30 particles with the Yukawa repulsion exp(−2r)/r in a periodic 3D cell

30 identical classical particles lie in a periodic cell of volume 30, which is the primitive cell of a bcc lattice. They and their images interact by v(r) = exp(−2r)/r. Enclose e₀, the least value of the energy per particle e.

Bounds are rounded outwards (lower ones down, upper ones up). Gaps come from the printed bounds.

The edges are 3.39, 3.39, 3.39, and the wave exp(2πik·x) with indices (n₁ n₂ n₃) has k² = q/7.663, where q = n₁² + n₂² + n₃² + n₁n₂ + n₁n₃ + n₂n₃. Take Ewald's split v = s + w with s = ∫ exp(−τr²) exp(−1/τ) dτ/√(πτ) over τ > π, and let a hat denote the Fourier transform. Then e = b + ½ Σ s(r) + ½ Σ m ŵ(k). The first sum is over a particle's partners and images, averaged over particles, and the second over k ≠ 0, with m = |Σ exp(2πik·x)|²/900. The constant is b = [ŵ(0) − w(0)]/2 = 0.840122. Both sums are nonnegative, so e₀ ≥ 0.8401.

A Bravais lattice fits if its reciprocal basis has integer indices with determinant ±30. The best found are:
basis | q | first three r (partners) | ½ Σ s | ½ Σ m ŵ | e, at most
(2 −2 2) (1 −2 −2) (1 3 −2) | 8, 9, 9 | 1.076 (4), 1.082 (2), 1.107 (2) | 0.021598 | 0.021277 | 0.88300
(2 −1 2) (3 1 −2) (0 3 0) | 9, 9, 9 | 1.017 (2), 1.082 (2), 1.107 (2) | 0.02198 | 0.02095 | 0.88306
(2 −2 −2) (3 −2 1) (3 1 −2) | 8, 9, 9 | 1.017 (2), 1.076 (4), 1.107 (2) | 0.02350 | 0.02268 | 0.88631
(3 −1 0) (2 −1 −3) (0 3 −3) | 7, 9, 9 | 1.017 (4), 1.107 (2), 1.13 (2) | 0.02499 | 0.02498 | 0.8901
The best of 304 numerical descents is lower by 0.00035. A particle's nearest partners average 0.8 at 1.03, 0.8 at 1.06, 2.4 at 1.08–1.09, 5.2 at 1.12–1.15, 0.8 at 1.17 and 0.8 at 1.18, and its verified energy gives e₀ ≤ 0.88265.

Following Delsarte and Yudin, move a function g(x) = Σ g_k cos(2πk·x)/30 from the first sum to the second. Both stay nonnegative if g lies below s summed over images and g_k ≥ −ŵ(k), and the bound rises by [g₀ − g(0)]/2. Linear programs find g, and Taylor bounds on boxes prove the inequality. Gaps are relative to the 0.0425 between b and the upper bound. Unused waves have g_k = 0, so their ½ Σ m ŵ is dropped, which is listed for the best trial on the same scale. The relaxed (dual) optimum can give an unused wave an impossible m ≤ −0.002, and the first with k² < 5.5 is named.
q up to | waves | lower bound | gap | dropped | violated | seconds
2 | 18 | 0.8426 | 94% | 50% | m(2 0 −1) = −0.26 | 0.2
5 | 78 | 0.8562 | 62% | 49% | m(3 −1 −1) = −0.34 | 0.3
9 | 176 | 0.8632 | 46% | 9.9% | m(3 2 −2) = −0.039 | 0.7
18 | 458 | 0.87806 | 11% | under 0.1% | m(4 2 −3) = −0.10 | 0.6
28 | 934 | 0.87909 | 8.4% | under 0.1% | m(6 2 −3) = −0.048 | 2.5
37 | 1408 | 0.87911 | 8.3% | under 0.1% | m(7 0 −2) = −0.051 | 2.7
So 0.87911 ≤ e₀ ≤ 0.88265.

Some waves of the best certificate, with m averaged over those related by symmetry (uncertified; 0 means zero within the solvers' tolerance):
indices | number | q | k | ŵ | ŵ + g_k | m, relaxed | m, trial
(1 0 0) | 12 | 1 | 0.361 | 0.663 | 0.695 | 0 | 0
(1 1 −1) | 6 | 2 | 0.511 | 0.281 | 0.293 | 0 | 0
(2 0 −1) | 24 | 3 | 0.626 | 0.137 | 0.138 | 0 | 8×10⁻⁶
(2 0 0) | 12 | 4 | 0.722 | 0.0721 | 0.0661 | 0 | 2×10⁻⁶
(2 1 −1) | 24 | 5 | 0.808 | 0.0395 | 0.0305 | 0 | 0.0003
(3 −1 −1) | 8 | 6 | 0.885 | 0.0224 | 0.0136 | 0 | 3×10⁻⁶
(3 0 −1) | 48 | 7 | 0.956 | 0.0129 | 0.00511 | 0 | 0.00070
(2 2 −2) | 6 | 8 | 1.022 | 0.00761 | 0.00062 | 0 | 0.20
(3 0 0) | 12 | 9 | 1.084 | 0.00453 | 0 | 0.21 | 0.060
(3 1 −2) | 24 | 9 | 1.084 | 0.00453 | 0 | 0.073 | 0.19
(3 1 −1) | 24 | 10 | 1.142 | 0.00273 | 0 | 0.23 | 0.0044
(4 −1 −1) | 24 | 11 | 1.198 | 0.00166 | 0 | 0.019 | 0.14
(4 0 −2) | 24 | 12 | 1.251 | 0.00101 | 0 | 0.14 | 0.021
(3 2 −2) | 24 | 13 | 1.302 | 0.000624 | 4.1×10⁻⁶ | 0 | 0
(4 0 −1) | 48 | 13 | 1.302 | 0.000624 | 0 | 0.0042 | 0.062
Over all waves, and from unrounded values, the trial's ½ Σ (ŵ + g_k) m is 32% of the gap, with 10% from (2 2 −2), and its pairs' s − g is the rest.

The infinite fcc crystal has e = 0.88017. That lies within the enclosure, so no frustration is proved.